Exactly solvable pieces for the spin-1 Heisenberg model on the J₁–J₂ pyrochlore lattice, J = (1, −1/3)

Spins 1 sit on the infinite J₁–J₂ pyrochlore lattice. Its 3D cell has four sites (A1 to A4), and A2(0,0,1) is A2 shifted by (0,0,1) cells. Each cell's 36 bonds form two symmetry classes:
class 1, J₁ = 1: A1–A2, A1–A2(0,0,1), A1–A3, A1–A3(1,0,0), A1–A4, A1–A4(0,1,0), A2–A3(1,0,0), A2–A3(0,0,−1), A2–A4(0,1,0), A2–A4(0,0,−1), A3–A4, A3–A4(−1,1,0) (first neighbours, making a connected net)
class 2, J₂ = −1/3: A1–A2(−1,0,0), A1–A2(0,−1,0), A1–A2(1,0,1), A1–A2(0,1,1), A1–A3(0,1,0), A1–A3(0,0,−1), A1–A3(1,−1,0), A1–A3(1,0,1), A1–A4(1,0,0), A1–A4(0,0,−1), A1–A4(−1,1,0), A1–A4(0,1,1), A2–A3, A2–A3(0,1,0), A2–A3(1,0,−1), A2–A3(1,−1,−1), A2–A4, A2–A4(1,0,0), A2–A4(0,1,−1), A2–A4(−1,1,−1), A3–A4(−1,0,0), A3–A4(0,1,0), A3–A4(−1,0,−1), A3–A4(0,1,1) (second neighbours, making a connected net)
H = Σ J Sᵢ·Sⱼ counts each bond once, with ħ = 1. Bound the ground-state energy per site, e.

Decimal bounds are rounded outwards (lower ones down, upper ones up). Gaps and percentages come from the printed numbers.

Let cₖ be the mean of ⟨S·S⟩ over class k. The classes have 3 and 6 bonds per site, so e = 3c₁ − 2c₂. An operator inequality on a small piece, averaged over its symmetry copies, constrains c₁ and c₂ in any state. Minimizing e under such constraints gives a lower bound. A piece's sites are numbered as listed, and a sum of spins shares its letter with its quantum number.

Single bonds allow −2 ≤ c₁, c₂ ≤ 1, so e ≥ −8, with the optimum c = (−2, 1).

Stars.
(a) On the six-arm star {A1, A2, A3, A4, A2(0,0,1), A3(1,0,0), A4(0,1,0)}, K = S₂+…+S₇ and T = S₁+K give S₁·K = (1/2)T(T+1) − (1/2)K(K+1) − 1, with minimum −7 at (K, T) = (6, 5) (next −6 at (5, 4), then −5 at (4, 3)). Its six bonds of class 1 give 6c₁ ≥ −7, which the last optimum's −12 violates.
By c₂ ≤ 1 and (a), e = 2(−c₂) + (1/2)(6c₁) ≥ −2 − 7/2 = −11/2, now at c = (−7/6, 1).

Simplices.
(b) On the tetrahedron {A1, A2, A3(1,0,0), A4(0,1,0)}, T = S₁+S₂+S₃+S₄ gives S₁·S₂ + S₁·S₃ + S₁·S₄ + S₂·S₃ + S₂·S₄ + S₃·S₄ = (1/2)T(T+1) − 4, with minimum −4 at T = 0 (next −3 at 1, then −1 at 2). Its six bonds of class 1 give 6c₁ ≥ −4, which the last optimum's −7 violates.
By c₂ ≤ 1 and (b), e = 2(−c₂) + (1/2)(6c₁) ≥ −2 − 2 = −4, now at c = (−2/3, 1).

Complete multipartite pieces.
(c) On the square {A1, A2, A3(1,0,0), A4(0,1,0)} (opposite corners first), K = S₁+S₂, L = S₃+S₄ and T = K+L give K·L = (1/2)T(T+1) − (1/2)L(L+1) − (1/2)K(K+1), with minimum −6 at (K, L, T) = (2, 2, 0) (next −5 at (2, 2, 1)). Its four bonds of class 1 give 4c₁ ≥ −6, which the last optimum's −8/3 satisfies.
They gain nothing, as c = (−2/3, 1) still satisfies all 14 inequalities kept for these pieces. The others aren't listed here.

Pieces with weighted inner bonds.
(d) On the triangle {A1, A2(−1,0,0), A4(−1,1,0)}, K = S₂+S₃ and T = S₁+K give −2S₁·K + S₂·S₃ = −T(T+1) + (3/2)K(K+1), with minimum −3 at (K, T) = (1, 2) and (2, 3) (next −2 at (0, 1), then 1 at (1, 1)). Its bonds 2–3 (class 1) and 1–2, 1–3 (class 2), counted with their weights, give c₁ − 4c₂ ≥ −3, which the last optimum's −14/3 violates.
(e) On the 7-site piece {A1, A2, A3(1,0,0), A4(0,1,0), A3, A4, A2(0,0,1)}, K = S₂+S₃+S₄, L = S₅+S₆+S₇, M = K+L and T = S₁+M give 2S₁·M + S₅·S₆ + S₅·S₇ + S₆·S₇ + S₂·S₃ + S₂·S₄ + S₃·S₄ = T(T+1) − M(M+1) + (1/2)L(L+1) + (1/2)K(K+1) − 8, with minimum −10 at (K, L, M, T) = (1, 1, 2, 1), (1, 2, 3, 2) and (2, 2, 4, 3) (next −9), up to swapping like groups of sites. Its twelve bonds of class 1, counted with their weights, give 18c₁ ≥ −10, which the last optimum's −12 violates.
By (d) and (e), e = (1/2)(c₁ − 4c₂) + (5/36)(18c₁) ≥ −3/2 − 25/18 = −26/9, now at c = (−5/9, 11/18).

Trial states give upper bounds.
Put A4 down and A1, A2 and A3 up, reversing with each step along the first or third axis. Then 8 of 12 and 8 of 24 bonds are antiparallel, so c = (−1/3, 1/3) and e ≤ −5/3 < −1.6666.
On each antiparallel bond of class 1, with i up and j down, now apply exp(−2iθ SˣᵢSʸⱼ), and write s = sin θ, u = cos θ. These gates commute, and a partner of spin S shortens a site's mean spin by u^(2S). Summing 2S over a site's partners gives m = 8. With g = uᵐ⁻¹, a gated bond's ⟨S·S⟩ is multiplied by gᵢgⱼ + s(gᵢ + gⱼ), and any other's by u^(2S) for each partner that its ends don't share:
  c₁ = (1/3)u⁸ − (2/3)u¹⁴ − (4/3)su⁷
  c₂ = (1/2)u¹² − (1/6)u¹⁶
At s = 0.14, c ≈ (−0.44662, 0.30175) and e ≤ −1.9433.

Each row keeps the pieces above it, except in the last column. Gaps run from the exact fractions above to the −1.9433 of the gated state, relative to its magnitude.
pieces added | inequalities kept for these pieces (the strongest for each left side) | e ≥ | gap | e ≥ from these and single bonds
single bonds | 4 | −8.0000 | 312% | −8.0000
stars | 4 | −5.5000 | 183% | −5.5000
simplices | 4 | −4.0000 | 106% | −4.0000
complete multipartite pieces | 14 | −4.0000 | 106% | −6.5000
pieces with weighted inner bonds | 323 | −2.8889 | 49% | −2.8889
The last column also rests on:
  for complete multipartite pieces, e = 2(−c₂) + (3/4)(4c₁) ≥ −2 − 9/2 = −13/2
Of the inequalities kept in all rows together, 340 aren't printed above, as no bound in the table needs them.

So −2.8889 ≤ e ≤ −1.9433. The gated state leaves slack 1.3464 in (d) and 1.9608 in (e). Multiplied by 1/2 and 5/36, that is 71% and 29% of the gap of 0.9456. With e ≤ −1.9433, the inequalities above force −0.556 ≤ c₁ ≤ −0.177; 0.138 ≤ c₂ ≤ 0.706.